Ground-state conditions on ⟨X⟩ for the transverse-field Ising antiferromagnet on the octahedral lattice, h = 5

Spins 1/2 with Pauli matrices X, Y, Z sit on the infinite octahedral lattice (corner-sharing octahedra, as the anions of a cubic perovskite). Its 3D cell has three sites (A1 to A3), and A2(−1,0,0) is A2 shifted by (−1,0,0) cells. Each cell's twelve bonds are equivalent, with J = 1: A1–A2, A1–A2(−1,0,0), A1–A2(0,0,1), A1–A2(−1,0,1), A1–A3, A1–A3(−1,0,0), A1–A3(0,1,0), A1–A3(−1,1,0), A2–A3, A2–A3(0,1,0), A2–A3(0,0,−1), A2–A3(0,1,−1).
H = Σ J ZᵢZⱼ − h Σ Xᵢ counts each bond once, with h = 5. Bound x, the mean of ⟨X⟩ over the sites, from both sides, for every periodic state that has the least energy per site, e.

Bounds and ranges are rounded outwards (lower ends down, upper ends up). Widths and percentages come from the printed numbers.

Let z be the mean of ⟨ZZ⟩ over the bonds and x that of ⟨X⟩ over the sites. Then e = 4z − 5x. A ground state is stationary, ⟨[H, O]⟩ = 0 for any local O. It is also stable, ⟨P†[H, P]⟩ ≥ 0, as no local operator P can lower its energy (Bratteli–Kishimoto–Robinson). Both conditions are linear in the state, so they survive averaging over symmetries.

Call A1 site 0 and its neighbours A2, A3, A2(−1,0,0), A2(0,0,1), A3(−1,0,0), A3(0,1,0), A2(−1,0,1), A3(−1,1,0) sites 1 to 8. Then
  [H, Z₀]/2i = 5Y₀
  [H, Y₀]/2i = −5Z₀ − X₀Z₁ − X₀Z₂ − X₀Z₃ − X₀Z₄ − X₀Z₅ − X₀Z₆ − X₀Z₇ − X₀Z₈
For P = aZ₀ + ibY₀, stability reads a²(5x) + 2ab(5) + b²(5x − 8z) ≥ 0 for all real a and b. So x > 0 and, since |⟨ZZ⟩| ≤ 1, the determinant gives 5x² + 8x ≥ 5. That alone proves x ≥ 0.480.
Stationarity of Y₀Z₁, with equivalent strings merged, is
  −x + 5⟨Y₀Y₁⟩ − 5z − 2⟨X₀Z₁Z₂⟩ − ⟨X₀Z₁Z₃⟩ − ⟨X₀Z₁Z₄⟩ − 2⟨X₀Z₁Z₅⟩ − ⟨X₀Z₁Z₇⟩ = 0.

Any state bounds e from above. These repeat a unit along the given cell vectors, perhaps with commuting or disjoint gates on top, so that interval arithmetic can evaluate them on the infinite lattice.
optimized unit | repeated by | e ≤
three unentangled spins | (1,0,0) (0,1,0) (0,0,1) | −5 + 10⁻⁶
three spins with 12 commuting gates exp(−iθSᶻSᶻ), one a bond, in local axes | (1,0,0) (0,1,0) (0,0,1) | −5.1624
one 12-site cluster | (1,1,0) (1,0,−2) (1,−1,0) | −5.0943
one 12-site cluster joined by three 4-site gates | (1,1,0) (1,0,−2) (1,−1,0) | −5.1422

The matrix ⟨P†Q⟩ over any list of operators is positive semidefinite in every state. A ground state averaged over symmetries keeps its energy, so entries can be equated under translations and 48 point operations, and many vanish or coincide by spin symmetries and time reversal. Optimizing over the remaining entries, or moments, is a semidefinite program, whose dual certificate is verified in interval arithmetic. The list is centred on A1, with 1 included, and reach is the sum of an operator's sites' distances from the centre, in bonds. This positivity uses X, Y, Z to reach 2 (117); H's own bond strings to reach 4 (96); other Pauli strings on bonds to reach 2 (128). Stability uses X, Y, Z to reach 2 (117); bond strings to reach 1 (72). The equations come from those short products O of two listed operators whose commutator needs no new moment. Each row minimizes and maximizes x, and also e where no trial energy is assumed.
row | constraints | moments | equations | x | width, of the possible 2 | e | seconds for x
1 | positivity, and e at most the unentangled state's | 520 | 0 | 0.843 to 1.000 | 7.9% | ≥ −5.1800 | 2
2 | positivity, and e at most the best trial state's | 520 | 0 | 0.935 to 0.984 | 2.5% | ≥ −5.1800 | 2
3 | positivity and stationarity, with no trial state | 520 | 7 | −0.947 to 0.972 | 96% | −5.1799 to 5.6108 | 2
4 | row 3, and stability for P on one site | 520 | 7 | 0.903 to 0.972 | 3.5% | −5.1799 to −5.0052 | 2
5 | row 3, and stability for sums of one-site operators | 612 | 25 | 0.956 to 0.970 | 0.70% | −5.1773 to −5.1532 | 3
6 | row 5, with bond strings in those sums | 1349 | 112 | 0.964 to 0.970 | 0.30% | −5.1770 to −5.1708 | 8
7 | row 6 without stationarity | 1349 | 0 | 0.954 to 0.972 | 0.90% | −5.1799 to −5.1690 | 8
8 | row 6, and e at most the best trial state's | 1349 | 112 | 0.964 to 0.970 | 0.30% | ≥ −5.1770 | 8
9 | row 8 with longer lists | 2992 | 211 | 0.965 to 0.970 | 0.25% | ≥ −5.1757 | 58

A row inherits any bound of a row whose constraints it includes, where that is tighter than its own solve gave. Row 9 takes X, Y, Z to reach 3 (321); H's own bond strings to reach 5 (216) for positivity and bond strings to reach 2 (144) for stability. The trial energy alone (row 2) leaves a window of 0.049, stability and stationarity alone (row 6) leave 0.006, and together (row 8) they leave 0.006. With no wavefunction at all, the conditions prove e ≤ −5.1708, which beats every trial state here.

The rows' certificates aren't printed. Row 9 gives the best lower bound on e, and row 6 the best upper one. So −5.1757 ≤ e ≤ −5.1708, which is 0.1708 to 0.1757 below the unentangled state's −5. Diagonalizing 12 sites with periods (1,1,1) (1,1,−1) (1,−1,1) gives an uncertified −5.1713.
The result is 0.965 ≤ x ≤ 0.970, from row 9. The unentangled state has 1.000, which is ruled out, and the best trial state has 0.974, which is ruled out. Row 8 also bounds other symmetry-averaged means:
mean | proved range
z | −0.088 to −0.081
ZZ on A1–A1(1,0,0) (2 steps apart) | 0.040 to 0.064
ZZ on A1–A1(0,1,0) (2 steps apart) | 0.014 to 0.032
ZZ on A1–A1(0,1,1) (3 steps apart) | −0.024 to 0.016
ZZ on A1–A2(1,0,0) (3 steps apart) | −0.022 to 0.003
ZZ on A1–A1(2,0,0) (4 steps apart) | −0.049 to 0.065

At other fields, row 6 needs no trial state to give:
h | x | e | width of e's range, relative to its lower end
2 | 0.630 to 0.881 | −2.5037 to −2.2870 | 8.7%
3 | 0.825 to 0.930 | −3.3068 to −3.2413 | 2.0%
4 | 0.935 to 0.956 | −4.2210 to −4.2030 | 0.43%
6 | 0.976 to 0.978 | −6.1489 to −6.1461 | 0.046%
7 | 0.982 to 0.984 | −7.1288 to −7.1274 | 0.020%
9 | 0.989 to 0.990 | −9.1019 to −9.1013 | 0.0066%